Free energy of a mixed-spin Heisenberg cluster of seven sites

Quantum spins a, b, d, e, g of size 1/2 and c, f of size 3/2 have H = ΣJ S·S′ = −(a·b + c·f + d·e) + a·f + b·c + c·d + c·e + e·f + f·g. With ħ and Boltzmann's constant 1, bound F = −T ln Z at T = 3.

Bounds are rounded outwards (lower ones down, upper ones up), and the gaps between them come from the printed numbers.

There are 2⁵ × 4² = 512 states. With X = S(S + 1) = 3/4 and 15/4, the means mₙ of Hⁿ over them are m₁ = 0, m₂ = ΣJ²XX′/3 = (2×(3/4)² + 6×(3/4)×(15/4) + (15/4)²)/3 = 171/16 and, with two triangles, cde and cef, m₃ = (2/3)ΣΠ(JX) − ΣJ³XX′/6 = (2/3)(−135/64 − 675/64) − (27/16)/6 = −279/32. Exact integer traces give the next ones as 76101/256, −167385/256, 49647951/4096, −373893849/8192.

Adding angular momenta, −a·b ≥ −1/4, f·(a + g) ≥ −5/2, c·(b + d) ≥ −5/2, e·(c + f) ≥ −2, −c·f ≥ −9/4 and −d·e ≥ −1/4, so H ≥ −39/4. Likewise −a·b ≤ 3/4, f·(a + e + g) ≤ 9/4, c·(b + d + e) ≤ 9/4, −c·f ≤ 15/4 and −d·e ≤ 3/4, so H ≤ 39/4.

Z/512 is the mean over the spectrum of φ(x) = exp(−(1/3)x), whose derivatives alternate in sign. A Gauss, Radau or Lobatto rule replaces the spectrum by a few weighted nodes with the same first K moments. It fixes none, one or both of those two ends as nodes, and the others are the roots of an orthogonal polynomial. By Hermite's remainder it overestimates Z if it has a node at −39/4, and otherwise underestimates it.
K = 2: Radau gives (19/188) φ(−39/4) + (169/188) φ(57/52) ≈ 2.606 + 0.624, so F ≥ −22.233.
   Radau gives (169/188) φ(−57/52) + (19/188) φ(39/4) ≈ 1.2954 + 0.0039, so F ≤ −19.500.
K = 3: Lobatto gives 0.060867 φ(−39/4) + 0.8877 φ(31/300) + 0.05146 φ(39/4) ≈ 1.5698 + 0.8576 + 0.0020, so F ≥ −21.378.
   Gauss, from the roots of 304x² + 248x − 3249, gives 0.4381 φ(−3.702) + 0.5619 φ(2.887) ≈ 1.505 + 0.215, so F ≤ −20.341.
K = 4: Radau, from the roots of 2904x² − 3730x − 24351, gives 0.02321 φ(−39/4) + 0.5560 φ(−2.324) + 0.4208 φ(3.608) ≈ 0.599 + 1.206 + 0.126, so F ≥ −20.690.
   Radau, from the roots of 112272x² + 286760x − 985971, gives 0.32283 φ(−4.5040) + 0.6600 φ(1.950) + 0.01714 φ(39/4) ≈ 1.4488 + 0.3446 + 0.0007, so F ≤ −20.468.
K = 5: Lobatto, from the roots of x² + 0.3472x − 8.554, gives 0.015923 φ(−39/4) + 0.44714 φ(−3.1035) + 0.5279 φ(2.756) + 0.009010 φ(39/4) ≈ 0.4107 + 1.2581 + 0.2107 + 0.0003, so F ≥ −20.609.
   Gauss, from the roots of x³ + 1.8084x² − 26.339x − 10.608, gives 0.1533 φ(−5.941) + 0.5938 φ(−0.3944) + 0.2529 φ(4.527) ≈ 1.111 + 0.677 + 0.056, so F ≤ −20.550.
K = 6: Radau, from the roots of x³ − 0.924867x² − 22.8287x + 12.3109, gives 0.008068 φ(−39/4) + 0.24560 φ(−4.6085) + 0.5645 φ(0.5344) + 0.18181 φ(4.9989) ≈ 0.2081 + 1.1412 + 0.4724 + 0.0344, so F ≥ −20.571.
   Radau, from the roots of x³ + 3.8292x² − 21.178x − 28.355, gives 0.11237 φ(−6.4354) + 0.53595 φ(−1.1676) + 0.34803 φ(3.7738) + 0.0036464 φ(39/4) ≈ 0.960 + 0.791 + 0.099 + 0.0001, so F ≤ −20.560.

Twenty traces took 0.1 s. Gaps are relative to −T ln 512 − F, which is 1.85 at the last row's midpoint.
K | F ≥ | F ≤ | gap
6 | −20.5704 | −20.5605 | 0.54%
7 | −20.5670 | −20.5650 | 0.11%
8 | −20.56576 | −20.56548 | 0.015%
9 | −20.565664 | −20.565621 | 0.0023%
10 | −20.5656360 | −20.5656311 | 0.00026%
11 | −20.56563432 | −20.56563370 | 3.4×10⁻⁵%
For the lower bound at K = 6, the bond-by-bond floor −41/4 gives −20.5713, and the floor −9.08 from a certified diagonalization gives −20.5692.

The susceptibility has χT = tr M²e^(−H/T)/Z, with M = ΣSᶻ. The same rules bound that trace, on the spectrum weighted by M², and it is divided by the opposite bound on Z. The mean of M² over all states is ΣX/3 = 15/4, that of M²H is (2/9)ΣJXX′ = 3/8, and higher powers of H give 1857/64, −711/64, 625155/1024, −1675467/2048. With K = 12:
T | F ≥ | F ≤ | χT ≥ | χT ≤
12 | −75.315 | −75.314 | 3.679 | 3.680
6 | −38.351 | −38.350 | 3.534 | 3.535
3 | −20.566 | −20.565 | 3.071 | 3.072
3/2 | −12.829 | −12.828 | 2.033 | 2.034
3/4 | −10.15 | −10.12 | 0.92 | 0.98